Ground-state phase diagram of the Ising model on the hexagonal diamond lattice

The infinite hexagonal diamond lattice has sites (1,0,−1), (0,0,0), (0,0,3), (1,0,4), repeated with periods (1,1,0), (−1,2,0) and (0,0,8), with metric R² = 8x² + 8xy + 8y² + z². Each site has a spin σ = ±1, and H = Σ J σᵢσⱼ, counting each pair once, with couplings labelled by symmetry class.

class | R² | example | pairs per site
1 | 9 | (1,0,−1) to (0,0,0), Δz = ±1 | 3/2
1′ | 9 | (0,0,0) to (0,0,3), Δz = ±3 | 1/2
2 | 24 | (0,0,0) to (1,1,0), Δz = 0 | 3
2′ | 24 | (0,0,0) to (1,0,4), Δz = ±4 | 3

Bound the ground-state energy per site, E₀, for all real J₁, J₁′, J₂ and J₂′.

With spatial averages C = ⟨σᵢσⱼ⟩, the energy per site is E = (3/2)J₁C₁ + (1/2)J₁′C₁′ + 3J₂C₂ + 3J₂′C₂′. An inequality that holds in every state of a small cluster can be averaged over all the cluster's symmetry images. That makes it a linear constraint on these moments in any configuration, periodic or not. Below, a, b, c, … are the values on a cluster's sites, in order, and brackets give the classes of their pairs.

On the triangle a (1,0,−1), b (0,0,0), c (1,1,0) [ab, ac in class 1; bc in 2], ⟨(b+c−a)²⟩ = 3 − 4C₁ + 2C₂ ≥ 1, as the sum is odd, so L₁ = 1 − 2C₁ + C₂ ≥ 0.
On the triangle a (1,0,−1), b (0,0,0), c (0,0,3) [ab in 1; bc in 1′; ac in 2′], (a−b+c)² ≥ 1 gives L₂ = 1 − C₁ − C₁′ + C₂′ ≥ 0.
On the sites of L₂, (b+c−a)² ≥ 1 gives L₃ = 1 − C₁ + C₁′ − C₂′ ≥ 0.
On (1,0,−4), (0,0,0), (1,1,0) [bc in 2; ab, ac in 2′], (b+c−a)² ≥ 1 gives L₄ = 1 + C₂ − 2C₂′ ≥ 0.
On the sites of L₄, (a+b+c)² ≥ 1 gives L₅ = 1 + C₂ + 2C₂′ ≥ 0.
On (2,−1,0), (0,0,0), (1,1,0) [all pairs in class 2], (a+b+c)² ≥ 1 gives L₆ = 1 + 3C₂ ≥ 0.
On the sites of L₂, (a+b−c)² ≥ 1 gives L₇ = 1 + C₁ − C₁′ − C₂′ ≥ 0.
On the sites of L₂, (a+b+c)² ≥ 1 gives L₈ = 1 + C₁ + C₁′ + C₂′ ≥ 0.
On the sites of L₁, (a+b+c)² ≥ 1 gives L₉ = 1 + 2C₁ + C₂ ≥ 0.
On the centred tetrahedron a (1,0,−4), b (1,0,−1), c (2,−1,0), d (0,0,0), e (1,1,0) [bc, bd, be in 1; ab in 1′; cd, ce, de in 2; ac, ad, ae in 2′], ⟨(a−b+c+d+e)²⟩ = 5 − 6C₁ − 2C₁′ + 6C₂ + 6C₂′ ≥ 1, so L₁₀ = 2 − 3C₁ − C₁′ + 3C₂ + 3C₂′ ≥ 0.
On the sites of L₁₀, ⟨(c+d+e−a−b)²⟩ = 5 − 6C₁ + 2C₁′ + 6C₂ − 6C₂′ ≥ 1, so L₁₁ = 2 − 3C₁ + C₁′ + 3C₂ − 3C₂′ ≥ 0.
On the sites of L₁₀, ⟨(b+c+d+e−a)²⟩ = 5 + 6C₁ − 2C₁′ + 6C₂ − 6C₂′ ≥ 1, so L₁₂ = 2 + 3C₁ − C₁′ + 3C₂ − 3C₂′ ≥ 0.
On the sites of L₁₀, ⟨(a+b+c+d+e)²⟩ = 5 + 6C₁ + 2C₁′ + 6C₂ + 6C₂′ ≥ 1, so L₁₃ = 2 + 3C₁ + C₁′ + 3C₂ + 3C₂′ ≥ 0.

These, with the obvious 1 − C₂ ≥ 0, enclose a polytope with 8 vertices. As E is linear, its least value at a vertex bounds E₀ from below.

vertex | k with Lₖ = 0 | C₁ | C₁′ | C₂ | C₂′ | E
I | 1, 2, 3, 4, 7, 11 | 1 | 1 | 1 | 1 | (3J₁ + J₁′ + 6J₂ + 6J₂′)/2
II | 1, 2, 3, 5, 8, 10 | 1 | −1 | 1 | −1 | (3J₁ − J₁′ + 6J₂ − 6J₂′)/2
III | 2, 5, 7, 8, 9, 13 | −1 | 1 | 1 | −1 | (J₁′ + 6J₂ − 3J₁ − 6J₂′)/2
IV | 3, 4, 7, 8, 9, 12 | −1 | −1 | 1 | 1 | (6J₂ + 6J₂′ − 3J₁ − J₁′)/2
V | 1, 2, 4, 6, 7, 10, 11, 12 | 1/3 | 1 | −1/3 | 1/3 | (J₁ + J₁′ − 2J₂ + 2J₂′)/2
VI | 1, 3, 5, 6, 8, 10, 11, 13 | 1/3 | −1 | −1/3 | −1/3 | (J₁ − J₁′ − 2J₂ − 2J₂′)/2
VII | 2, 5, 6, 7, 9, 10, 12, 13 | −1/3 | 1 | −1/3 | −1/3 | (J₁′ − J₁ − 2J₂ − 2J₂′)/2
VIII | 3, 4, 6, 8, 9, 11, 12, 13 | −1/3 | −1 | −1/3 | 1/3 | (2J₂′ − J₁ − J₁′ − 2J₂)/2

Periodic structures realize these:
I: σ = +1 everywhere.
II: σ = −1 only where 2x − 2y + 3z ≡ 2, 3 mod 6 (4-site cell).
III: σ = −1 only where x − y ≡ 1 mod 3 (4-site cell).
IV: σ = −1 only where z ≡ 0 mod 2 (4-site cell).
V: σ = −1 only where x − y ≡ 0, 1 mod 6 (8-site cell).
VI: σ = −1 only where x + y + z ≡ 0 mod 2 (8-site cell).
VII: σ = −1 only where x + y ≡ 0 mod 2 (8-site cell).
VIII: σ = −1 only where x − y + 3z ≡ 0, 1 mod 6 (8-site cell).

As all 8 are realized, the bound is always exact. A realized vertex is a ground state wherever no adjacent vertex (in brackets) is lower, for example:
VI: J₁ + J₁′ + 4J₂ + 4J₂′ ≥ 0 (I), J₁ + 4J₂ ≥ 2J₂′ (II), J₁′ + 4J₂ ≥ 2J₁ + 2J₂′ (III), J₁′ + 2J₂′ ≥ 0 (V), J₁′ ≥ J₁ (VII), 2J₂′ ≥ J₁ (VIII).
VII: 2J₁ + 4J₂ ≥ J₁′ + 2J₂′ (II), 4J₂ ≥ J₁ + 2J₂′ (III), 4J₂ + 4J₂′ ≥ J₁ + J₁′ (IV), J₁ + 2J₂′ ≥ 0 (V), J₁ ≥ J₁′ (VI), 2J₂′ ≥ J₁′ (VIII).
VIII: 2J₁ + J₁′ + 4J₂ + 2J₂′ ≥ 0 (I), J₁′ + 4J₂ ≥ J₁ + 4J₂′ (III), 4J₂ + 2J₂′ ≥ J₁ (IV), J₁ + J₁′ ≥ 0 (V), J₁ ≥ 2J₂′ (VI), J₁′ ≥ 2J₂′ (VII).

The last table starts from the box in which each moment has its own range, and admits the Lₖ by cluster size. It counts the region's vertices and those that a structure realizes. The searches whose results were kept took 0.8 s.

inequalities | vertices | realized | relative volume
none | 16 | 4 | 6.75
up to 3 sites | 12 | 8 | 1.06
up to 5 sites | 8 | 8 | 1.00